Barta's bound for the Heisenberg model on a 10-site fragment of the body-centred cubic lattice

For 10 spins 1/2, H = Σ Sᵢ·Sⱼ over 16 bonds: 1–2, 1–3, 2–4, 2–5, 2–6, 2–7, 3–5, 3–7, 4–8, 4–9, 5–9, 6–8, 6–9, 7–9, 8–10, 9–10. Bound the lowest energy E with total Sᶻ = 1, and the step from E to the lowest energy with Sᶻ = 2.

Bounds are rounded outwards (lower ones down, upper ones up) unless marked “about”. Errors and the step's range come from the printed bounds.

Rotating the sublattice {2,3,8,9} by π about z (Marshall) makes every exchange element −1/2, so E ≥ min Hψ/ψ for any ψ > 0 on the 210 configurations with 4 spins down. By Lieb–Mattis the ground state has spin (6 − 4)/2 = 1, so E is its energy. If a counts antiparallel bonds, ψ = 1 has Hψ/ψ = 4 − a. As a is at most 16 and averages 16×2×4×6/(10×9) = 128/15, −12 ≤ E ≤ −4.533.

Take ψ = tᵃ with t = 1.29. Exchanging an antiparallel bond's spins adds −½t^(the change in a) to the diagonal energy. The worst configuration at each a:
a | configurations | down spins of the worst | Hψ/ψ
16 | 1 | {2,3,8,9} | −4 − ½(2t⁻³ + 4t⁻⁴ + 2t⁻⁵ + 8t⁻⁶) ≥ −6.336
13 | 2 | {1,2,8,9} | −2.5 − ½(t³ + 2t⁻² + t⁻³ + 6t⁻⁴ + t⁻⁵ + 2t⁻⁶) ≥ −5.848
12 | 5 | {2,3,4,9} | −2 − ½(t⁴ + t⁻¹ + 2t⁻² + 2t⁻³ + 6t⁻⁴) ≥ −5.923
11 | 18 | {1,5,8,9} | −1.5 − ½(t² + t + 2 + t⁻¹ + 4t⁻² + 2t⁻³) ≥ −6.033
10 | 27 | {2,3,4,8} | −1 − ½(t⁶ + t + 1 + 5t⁻² + 2t⁻³) ≥ −6.418
9 | 44 | {1,4,5,9} | −0.5 − ½(3t² + t + 3 + 2t⁻¹) ≥ −5.917
8 | 56 | {3,4,5,8} | −½(6t² + 2t) ≥ −6.283
7 | 42 | {1,2,4,8} | 0.5 − ½(t⁶ + t³ + 2t² + t + 2) ≥ −6.187
6 | 9 | {1,3,8,10} | 1 − ½(2t⁵ + 4t²) ≥ −5.901
5 | 6 | {1,2,3,5} | 1.5 − ½(t⁶ + 3t² + 1) ≥ −3.801
So E ≥ −6.418. Raising t worsens the row a = 10, and lowering it a = 16. Numerically, those values of a hold 16% and 37% of the true state's weight.

For comparison, H is the sum of the stars of 3 and 5 bonds around {2,3,8,9}, with the minima −(3 + 2)/4 and −(5 + 2)/4, so E ≥ −2×1.25 − 2×1.75 = −6.

The eigenvector certifies −5.82116 ≤ E ≤ −5.82115. Barta's and Rayleigh's bounds, each optimized, with parameters counted after symmetry and errors relative to that upper end:
  tᵃ (1 parameter): −6.379 (9.6%) and −5.538 (4.9%)
  a factor per bond and site (8 parameters): −6.078 (4.4%) and −5.727 (1.6%)
  + pairs at distance 2 (15 parameters): −5.974 (2.6%) and −5.793 (0.48%)
  + all pairs (16 parameters): −5.953 (2.3%) and −5.793 (0.48%)
Rayleigh's best t is about 1.372, and at its unrounded value Barta's bound is about −7.7.

With 3 spins down, such functions give [−4.602, −4.397]. So by them alone the step lies between −4.602 + 5.793 = 1.191 and −4.397 + 5.953 = 1.556. That sector's eigenvector certifies [−4.40838, −4.40837], and the two eigenvectors narrow the difference to [1.41277, 1.41279].